Bose–Hubbard model on the simple cubic lattice at fixed chemical potential: moment bootstrap

Each site of the infinite simple cubic lattice holds any number of bosons, n = b†b. A site has 6 neighbours.
H = −Σ_⟨ij⟩ (b_i†b_j + h.c.) + 2 Σ n_i(n_i − 1) − ½ Σ n_i.
Bound e, the lowest energy per site over all particle numbers.

Bounds and proved ranges are rounded outwards (lower ends down, upper ends up). Gaps come from the rounded bounds.

For a first lower bound, dropping (b_i − b_j)†(b_i − b_j) ≥ 0 from every bond leaves 2n(n − 1) − (13/2)n on each site. For n = 0, 1, 2, … this convex function starts 0, −13/2, −9, −15/2, −2, so e ≥ −9.

Trial states give the upper bounds −6.270 from a mean-field product with ⟨n⟩ = 1.86 and |⟨b⟩| = 1.32; −6.290 from a product of clusters of 4 sites.

The bootstrap works with the moments of a large periodic lattice's ground state, which stays a ground state when averaged over the space group, complex conjugation and the global phase. Let 1 be a neighbour of site 0, and average over the choices. Then
e = −½⟨n⟩ + 2⟨b†²b²⟩ − 6⟨b₀†b₁⟩.
Minimizing this under constraints that the ground state obeys gives a lower bound. For any operators O, the matrix ⟨O†O′⟩ is positive (positivity), and ⟨[H, O]⟩ = 0 (stationarity). As no O can lower the energy, the matrix G(O, O′) = ½⟨O†[H, O′] + O′†[H, O]⟩ is positive too (stability). For example,
G(b, b) = ½⟨n⟩ − 4⟨b†²b²⟩ + 6⟨b₀†b₁⟩
G(b†, b†) = −1/2 + (15/2)⟨n⟩ + 4⟨b†²b²⟩ − 6⟨b₀†b₁⟩
G(n, n) = 6⟨b₀†b₁⟩
G(b², b²) = −3⟨b†²b²⟩ − 8⟨b†³b³⟩ + 12⟨b₀†²b₀b₁⟩
G(b†b², b†b²) = −(7/2)⟨b†²b²⟩ − (23/2)⟨b†³b³⟩ − 4⟨b†⁴b⁴⟩ + 12⟨b₀†²b₀b₁⟩ + 6⟨b₀†³b₀²b₁⟩
G(b†², b†²) = 6 + 60⟨n⟩ + 51⟨b†²b²⟩ + 8⟨b†³b³⟩ − 24⟨b₀†b₁⟩ − 12⟨b₀†²b₀b₁⟩
G(b, b†b²) = −(7/2)⟨b†²b²⟩ − 4⟨b†³b³⟩ + 6⟨b₀†²b₀b₁⟩

The first rung is positivity for the operators 1, b₀², b₀³, and b, b† and n on site 0 and its 6 neighbours. Later rungs add stationarity and stability, which grow with the moments in use, and these groups of operators with their adjoints (not counting any that the first rung has):
hops (12 operators): b_i†b_j, n_j on bonds at site 0
far (36 operators): b within two steps
cubics (62 operators): b_i, n_i b_i, n_i b_j, b_i†b_j² on the hops' bonds
pairs (25 operators): b_i², b_i b_j there
quartics (37 operators): b_i†²b_i², b_i†²b_i b_j, n_i n_j there
integers: ⟨O†(n₀ − m)(n₀ − m − 1)O′⟩ is positive, for m = 0…3 and O of degree 2 or less
Each dual certificate is checked in interval arithmetic. Its residual is controlled by a priori bounds ⟨b†ᵏbᵏ⟩ ≤ 2.7, 4.3, 8.2, 18, … for k = 1, 2, …, which follow from G(bᵏ, bᵏ) ≥ 0.

Each row keeps the earlier constraints. Where there was a choice, the first column shows the gap that each candidate would leave, and the best was taken. Gaps to −6.290 are relative to the size of the best trial state's hopping energy, which is 10.5.
gap if added | added | moments | largest matrix | e ≥ | gap | seconds (other candidates excluded)
– | first rung | 9 | 8 | −9.032 | 26% | 0.04
– | stationarity and stability | 15 | 8 | −9.032 | 26% | 0.04
hops 4.7%, far 26%, cubics 9.1%, pairs 26%, quartics 21%, integers 26% | hops | 58 | 20 | −6.779 | 4.7% | 0.1
far 4.6%, cubics 3.0%, pairs 4.0%, quartics 3.0%, integers 4.7% | quartics | 138 | 57 | −6.604 | 3.0% | 0.2
far 2.9%, cubics 2.5%, pairs 3.0%, integers 2.7% | cubics | 355 | 57 | −6.555 | 2.5% | 1
far 1.7%, pairs 2.5%, integers 2.5% | far | 495 | 57 | −6.466 | 1.7% | 2
pairs 1.7%, integers 1.7% | pairs | 495 | 57 | −6.465 | 1.7% | 2
– | integers | 495 | 57 | −6.465 | 1.7% | 3
The last rung has 46 stationarity equations. Its gap is 4.2% without stability, 3.0%* without quartics, 2.7% without cubics, 2.6% without hops, 2.5% without far and still 1.7% without any one of stationarity, pairs or integers. An asterisk means that the solver stalled short of the optimum, and the entry is the best that was certified with those constraints or some of them.

Some optimal moments of the first and last rungs follow. They are uncertified, and quantities at an optimum use their unrounded values. Extremizing a moment on the last rung, with the energy held below the best trial state's, proves a range for it. A dash marks a first-rung moment that isn't in e.
moment | first rung | last rung | proved range
⟨n⟩ | 2.12 | 1.87 | 1.79 to 1.93
⟨b†²b²⟩ | 2.39 | 2.55 | 2.37 to 2.73
⟨b₀†b₁⟩ | 2.12 | 1.77 | 1.68 to 1.83
⟨n₀n₁⟩ | – | 3.38 | 3.16 to 3.61
⟨b†³b³⟩ | – | 2.51 | 2.21 to 2.79
At the last optimum, G(b, b†b²)² ≤ G(b, b) G(b†b², b†b²) reads 2.12² ≤ 1.36 × 8.04. The density is strictly between 1 and 2, which excludes a Mott insulator of integer filling. In all, −6.465 ≤ e ≤ −6.290. Fitted to the last rung's moments, the operator A ≈ b₀ + 0.29n₀b₀ − 0.23 Σ_j b_j + 0.0097n₀ Σ_j b_j − 0.02 Σ_j n_j b_j has ⟨A†A⟩ = 0.0037 before rounding, against 1.9 for its first term alone, so its square is a nearly tight constraint.

With stationarity, stability, hops, quartics and cubics added, at other chemical potentials:
coefficient of Σ n | e ≥ | trial state's e | ⟨n⟩
3/2 | −3.32 | −3.09 | 1.17 to 1.44
1/2 | −4.81 | −4.55 | 1.44 to 1.70
−3/2 | −8.57 | −8.28 | 1.98 to 2.22
−5/2 | −10.85 | −10.52 | 2.25 to 2.48